Carrying a T2′ certificate to a new geometry: NCl⁺ at 1.65 Å (doublet), in 6-311G

NCl⁺, with its nuclei 1.65 Å apart along z. We keep 11 electrons in 28 localized ROHF/6-311G orbitals of the doublet, and freeze 12 core electrons. Filled in Hartree–Fock: 1 = s(N), 2 = σ(N–Cl), 3 = πy(N–Cl), 4 = s(Cl), 5 = px(Cl). Half filled: 6 = px(N). Empty: 7 = σ*(N–Cl), 8 = πy*(N–Cl). Outer (empty, and beyond the valence shells): 9–16 = s, s′, px, py, pz, px′, py′, pz′ on N; 17–28 = s, s′, s′′, px, py, pz, px′, py′, pz′, px′′, py′′, pz′′ on Cl.

At each geometry H is the Hamiltonian in its own such orbitals, defined by its integrals rounded to doubles, and E₀ is its lowest doublet energy, in this finite basis and not the continuum. Energies are in millihartree, measured from −513.35560 hartree. Hartree–Fock means the solution that our iterations reach, which need not be the lowest. Bounds are proved, rounding errors included, and other numbers are only computed. The bounds are rounded outwards, and the windows between them come from the printed numbers. A solve can stop short of its optimum, usually by under 0.1 millihartree, so two solves of the same program can differ slightly.

A lower bound L comes from a semidefinite program that writes H − L as a sum of squares, plus terms that vanish at this electron number and spin. The P, Q and G conditions supply the squares O†O in which O is a sum of terms a_p a_q (P), of terms a†_p a†_q (Q), or of terms a†_p a_q and a constant (G). The T2′ condition supplies (C + u)†(C + u) + (C + v)(C + v)†, whose three-body parts cancel. Here C is a sum of cubic terms a†_p a_q a_r, and u and v are sums of single annihilators. We take the state with S_z = S, and use the terms of T2′ that change S_z by ½. The dual program minimizes the energy over one- and two-electron density matrices that give the vanishing terms a zero mean and no allowed square a negative one. No real state need have these relaxed density matrices.

Upper bounds come from selected-CI trial states of up to about 2 million determinants. For each state we try two or more choices of orbitals and starting point, suggested by a rough solve with T2′, and keep the most promising. The number in brackets after each upper bound is the state's second-order perturbation correction, which estimates how far the bound is from the truth, unless the search has missed a lower state. Where a second-order correction has too many terms to sum, we estimate it from a random sample of them. Here Hartree–Fock gives −20.7, and E₀ ≤ −222.7 (−0.05). P, Q and G give E₀ ≥ −272.9, a window of 50.2, and adding T2′ gives E₀ ≥ −226.2, a window of 3.5.

We now move the nuclei, and try to reuse that certificate. Its coefficients refer to orbitals, so we first rotate the new Hartree–Fock orbitals, among those of equal occupation, to overlap the old ones as well as they can, comparing their coefficients on symmetrically orthogonalized atomic orbitals. The old relaxed density matrices still satisfy every condition, so their energy with the new H is a ceiling on any of these lower bounds. We try these ways.
- Unchanged: keep the old Q, G and T2′ squares, and charge each pair of electrons the lowest eigenvalue of what is left of H.
- Fixed T2′ squares: multiply their sum by θ, and solve the cheaper program for new P, Q and G squares.
- Repaired: adjust all the old coefficients by least squares until the identity holds. The first 20 steps also penalize the squares' mean at the old density matrices.
- Warm start: take some steps of an iterative solver from the old squares and density matrices, and then make the identity exact, raising the penalty on its error over 120 more steps before a final least-squares repair.
- Cold start: do the same from Hartree–Fock.

The distance goes from 1.65 Å to 1.44 Å.
The least singular value of the orbitals' overlap is 0.99. Among the largest changes, the spin-averaged Fock matrix has f(16,25) going from 150 to 493, f(9,28) going from −282 to −563 and f(13,28) going from −365 to −634, and the repulsion has (2,2|2,2) going from 657 to 734, (5,5|10,10) going from 344 to 420 and (3,3|10,10) going from 405 to 475.
Hartree–Fock gives 0.0, and the ceiling is −163.8. A new trial state gives E₀ ≤ −182.7 (−0.11).
way | E₀ ≥ | window
unchanged | −6860 | about 6700
P, Q and G alone | −231.9 | 49.2
fixed T2′ squares, θ = 0.5 | −222.0 | 39.3
fixed T2′ squares, θ = 0.8 | −254.4 | 71.7
repaired | −205.8 | 23.1
warm start, 20 steps | −185.5 | 2.8
cold start, 20 steps | −196.5 | 13.8
warm start, 80 steps | −185.3 | 2.6
cold start, 80 steps | −190.5 | 7.8
converged | −185.3 | 2.6

The distance goes from 1.65 Å to 1.90 Å.
The least singular value of the orbitals' overlap is 0.99. Among the largest changes, the spin-averaged Fock matrix has f(16,25) going from 150 to −171, f(16,28) going from 221 to −4 and f(16,18) going from 274 to 96, and the repulsion has (3,3|10,10) going from 405 to 309, (3,3|8,8) going from 395 to 314 and (2,2|18,18) going from 546 to 466.
Hartree–Fock gives 7.6, and the ceiling is −188.7. A new trial state gives E₀ ≤ −215.5 (−0.12).
way | E₀ ≥ | window
unchanged | −7940 | about 7700
P, Q and G alone | −268.3 | 52.8
fixed T2′ squares, θ = 0.5 | −336 | about 120
fixed T2′ squares, θ = 0.2 | −273.7 | 58.2
repaired | −260.0 | 44.5
warm start, 20 steps | −222.1 | 6.6
cold start, 20 steps | −237.5 | 22.0
warm start, 80 steps | −221.6 | 6.1
cold start, 80 steps | −227.4 | 11.9
converged | −221.3 | 5.8

The distance goes from 1.65 Å to 1.27 Å.
The least singular value of the orbitals' overlap is 0.97. Among the largest changes, the spin-averaged Fock matrix has f(9,28) going from −282 to −945, f(9,25) going from 23 to −566 and f(13,25) going from −198 to −748, and the repulsion has (2,2|2,2) going from 657 to 815, (5,5|10,10) going from 344 to 498 and (2,2|10,10) going from 715 to 847.
Hartree–Fock gives 117.0, and the ceiling is 19.1. A new trial state gives E₀ ≤ −52.4 (−0.11).
way | E₀ ≥ | window
unchanged | −13100 | about 13000
P, Q and G alone | −101.3 | 48.9
fixed T2′ squares, θ = 0.5 | −118.5 | 66.1
fixed T2′ squares, θ = 0.2 | −102.9 | 50.5
repaired | −94.2 | 41.8
warm start, 20 steps | −55.0 | 2.6
cold start, 20 steps | −66.3 | 13.9
warm start, 80 steps | −54.5 | 2.1
cold start, 80 steps | −58.8 | 6.4
converged | −54.4 | 2.0

The distance goes from 1.65 Å to 2.25 Å.
The least singular value of the orbitals' overlap is 0.94. Among the largest changes, the spin-averaged Fock matrix has f(2,2) going from −1269 to −981, f(25,25) going from 7788 to 7502 and f(16,18) going from 274 to −1, and the repulsion has (3,8|10,10) going from 247 to 66, (3,3|10,10) going from 405 to 231 and (2,2|18,18) going from 546 to 374.
Hartree–Fock gives 50.3, and the ceiling is −71.0. A new trial state gives E₀ ≤ −192.0 (−0.11).
way | E₀ ≥ | window
unchanged | −16500 | about 16000
P, Q and G alone | −247.1 | 55.1
fixed T2′ squares, θ = 0.5 | −733 | about 540
fixed T2′ squares, θ = 0.2 | −342 | about 150
repaired | −356 | about 160
warm start, 20 steps | −212.0 | 20.0
cold start, 20 steps | −231.7 | 39.7
warm start, 80 steps | −204.9 | 12.9
cold start, 80 steps | −222.3 | 30.3
converged | −201.7 | 9.7